Pairing of 26 active neutrons in the orbits below ²⁰⁸Pb: quasi-spin bounds

Above a frozen core, the model keeps five levels (f7/2, i13/2, p3/2, f5/2, p1/2) at ε = 0, 0.7, 1.4, 1.7, 2.3 MeV, with room for Ω = 4, 7, 2, 3, 1 time-reversed pairs. All 26 neutrons are paired (seniority 0). With p_j pairs in level j, and S₊ = Σ S_j₊ creating a pair in any state,
H = 1.4 p₂ + 2.8 p₃ + 3.4 p₄ + 4.6 p₅ − G S₊S₋, G = 0.6 MeV.
Bound the lowest energy E in this sector.

Bounds are rounded outwards (lower ones down, upper ones up), and the terms that go into them to the safe side. Gaps come from the printed numbers, unless stated otherwise.

The levels are quasi-spins 2, 7/2, 1, 3/2, 1/2, with S_j₊S_j₋ = p_j(Ω_j − p_j + 1). The Fermi sea p = (4, 7, 2, 0, 0) gives E ≤ 15.4 − 0.6·(4·1 + 7·1 + 2·1) = 7.6. The total quasi-spin is ≤ 17/2, so its Casimir gives S₊S₋ ≤ 13·5 = 65 and E ≥ 15.4 − 0.6·65 = −23.6. The state φ that attains 65 fills each level to 13/17, and has energy (13/17)·30.2 − 39 ≤ −15.90.

Cauchy–Schwarz. Here the hole ordering S₊S₋ = S₋S₊ + 9 does better. With weights w = 0.22, 0.32, 0.15, 0.22, 0.09 of sum 1, S₋S₊ ≤ Σ S_j₋S_j₊/w_j, so H ≥ Σ f_j(p_j) − 5.4 with convex f_j:
f₁ = −(0.6/0.22)(p + 1)(4 − p), increments −5.45, 0, 5.45, 10.91
f₂ = 1.4 p − (0.6/0.32)(p + 1)(7 − p), increments −7.98, −4.23, −0.48, 3.28, 7.03, 10.78, 14.53
f₃ = 2.8 p − (0.6/0.15)(p + 1)(2 − p), increments 2.80, 10.80
f₄ = 3.4 p − (0.6/0.22)(p + 1)(3 − p), increments 0.67, 6.13, 11.58
f₅ = 4.6 p − (0.6/0.09)(p + 1)(1 − p), increments 11.27
The 13 smallest increments end at 10.80 (next: 10.91) and give p = (3, 6, 2, 2, 0), so E ≥ −10.91 − 4.725 + 5.6 − 1.382 − 6.667 − 5.4 ≥ −23.49.

Schur complement. The state φ draws 13 of 17 places without replacement, so its energy variance is (13·4/16)·[85.24/17 − (30.2/17)²] ≤ 6.04. Orthogonal to φ the quasi-spin is ≤ 15/2, so S₊S₋ ≤ 12·4 and H ≥ 15.4 − 0.6·48 = −13.4. With φ's energy rounded down, the lower root of (−15.906 − E)(−13.4 − E) = 6.04 gives E ≥ −17.42.

Two-level pieces. Write H as a sum of four pieces, each with one step of the spectrum and a share of G, so that E is at least the sum of their minima. With q pairs above level k, a piece is tridiagonal in q, for two quasi-spins that Perron–Frobenius makes maximal.
k | piece | quasi-spins | q | lowest ≥
1 | 1.4 q − 0.162 S₊S₋ | 2, 13/2 | 9 to 13 | 3.038
2 | 1.4 q − 0.234 S₊S₋ | 11/2, 3 | 2 to 6 | −9.172
3 | 0.6 q − 0.09 S₊S₋ | 13/2, 2 | 0 to 4 | −4.169
4 | 1.2 q − 0.114 S₊S₋ | 8, 1/2 | 0 to 1 | −6.668
Piece 1 has diagonal (4.662, 6.548, 9.082, 12.264, 16.094) and off-diagonal −0.162·(√160, √198, 12, √52). Shifted by −3.038, its pivots are 1.62, 0.924, 0.423, 0.284, 8.2 > 0.
Piece 2 has diagonal (−2.114, −3.288, −3.526, −2.828, −1.194) and off-diagonal −0.234·(√132, √240, √270, √192). Shifted by 9.172, its pivots are 7.06, 4.86, 2.94, 1.32, 0.0060 > 0.
Piece 4 has diagonal (−5.928, −5.754) and off-diagonal −0.114·(√52). Shifted by 6.668, its pivots are 0.740, 0.00077 > 0.
Summing all four, E ≥ −16.971.

Barta. No off-diagonal element of H is positive, so E is at least the least local energy Hψ/ψ of any ψ > 0. With the amplitude Π x_j^p_j on each placement of the 13 pairs, Hψ/ψ = Σ 2ε_j p_j − G[13 + (Σ p_j/x_j)(Σ (Ω_j − p_j) x_j)]. For x = 1, 0.885, 0.771, 0.72, 0.626, the five lowest of the 49 fillings p and the highest are
(4, 7, 0, 1, 1): 17.8 − 0.6·(13 + 14.896·2.982) ≥ −16.652
(4, 7, 0, 2, 0): 16.6 − 0.6·(13 + 14.6874·2.888) ≥ −16.651
(4, 3, 2, 3, 1): 24.6 − 0.6·(13 + 15.748·3.54) ≥ −16.649
(4, 7, 1, 1, 0): 16 − 0.6·(13 + 14.5956·2.837) ≥ −16.645
(4, 7, 2, 0, 0): 15.4 − 0.6·(13 + 14.5037·2.786) ≥ −16.645
(2, 7, 2, 2, 0): 22.2 − 0.6·(13 + 15.28142·3.346) ≥ −16.279
So E ≥ −16.652.

The projected BCS state (S₁₊ + 0.88 S₂₊ + 0.76 S₃₊ + 0.72 S₄₊ + 0.63 S₅₊)¹³|0⟩/13! has a squared norm of about 32.3, the t¹³ coefficient of (1 + t)⁴ (1 + 0.7744 t)⁷ (1 + 0.5776 t)² (1 + 0.5184 t)³ (1 + 0.3969 t). It has ⟨p⟩ ≈ 3.31, 5.49, 1.45, 2.11, 0.640 and, from unrounded values, Σ 2ε_j⟨p_j⟩ ≤ 21.87429 and ⟨S₊S₋⟩ ≥ 63.97657, so E ≤ 21.87429 − 0.6·63.97657 ≤ −16.5116. Barta's least and greatest local energies Hψ/ψ for a converged ψ > 0 (49 components, 10 ms) give −16.5120 ≤ E ≤ −16.5119, with ⟨p⟩ ≈ 3.31, 5.49, 1.46, 2.11, 0.639. That upper bound is a gain of 24.1119 MeV on the sea, of which this projected state misses 0.0012%.

The column G = 0.6 gives the gap from each lower bound above to −16.5119, as a share of that gain. The other two use their own gains, and retuned, unrounded bounds.
method | G = 0.15 | G = 0.6 | G = 2.4 | time
Casimir | 208% | 29% | 6.4% | <1 ms
Cauchy–Schwarz | 89% | 29% | 21% | 70 ms
Schur | 147% | 3.8% | 0.028% | <1 ms
two-level pieces | 38% | 1.9% | 0.096% | 40 ms
Barta | 17% | 0.58% | 0.028% | 20 ms